A separable force with a repulsive part

An s wave u(r), with u(0) = 0, has the energy ∫u′² − g(∫Au)² + h(∫Bu)², where A = e^(−r/2) + e^(−r), B = e^(−4r), g = 4 and h = 100. Enclose its lowest energy E₀.

Bounds are rounded outwards (lower ones down, upper ones up), and the test's values are rounded towards 1. Gaps and percentages come from the rounded numbers as printed.

Dropping both positive terms, E₀ ≥ −g∫A² = −4(1 + 2/3 + 2/3 + 1/2) = −34/3. To keep the kinetic energy, let [·, ·] be the form of the inverse of κ² − d²/dr², so that [e^(−ar), e^(−br)] = 1/((a + b)(a + κ)(b + κ)). By Cauchy–Schwarz, E₀ ≥ −κ² exactly when g([A, A] − [A, B]²/(1/h + [B, B])) ≤ 1.

Without the repulsion, κ = 3 passes, as g[A, A] = 4(4/49 + 1/21 + 1/21 + 1/32) = 979/1176 ≤ 1. So E₀ ≥ −9.

At κ = 5/2, [A, A] = 1/9 + 4/63 + 4/63 + 2/49 = 41/147, [A, B] = 4/351 + 4/455 = 248/12285 and [B, B] = 1/338. The test gives 4(41/147 − (248/12285)²/(219/16900)) ≤ 0.99, so E₀ ≥ −25/4.

At κ = 7/3, [A, A] = 36/289 + 6/85 + 6/85 + 9/200 = 17961/57800, [A, B] = 4/323 + 9/950 = 353/16150 and [B, B] = 9/2888. The test gives 4(17961/57800 − (353/16150)²/(947/72200)) ≥ 1.097, so E₀ < −49/9.

So −6.25 ≤ E₀ ≤ −5.44, a gap of 13% of the binding energy. Numerically (uncertified) E₀ ≈ −6.166. On the same scale the lower bounds −11.34, −9.00 and −6.25 miss it by 84%, 46% and 1.4%, and the upper by 12%.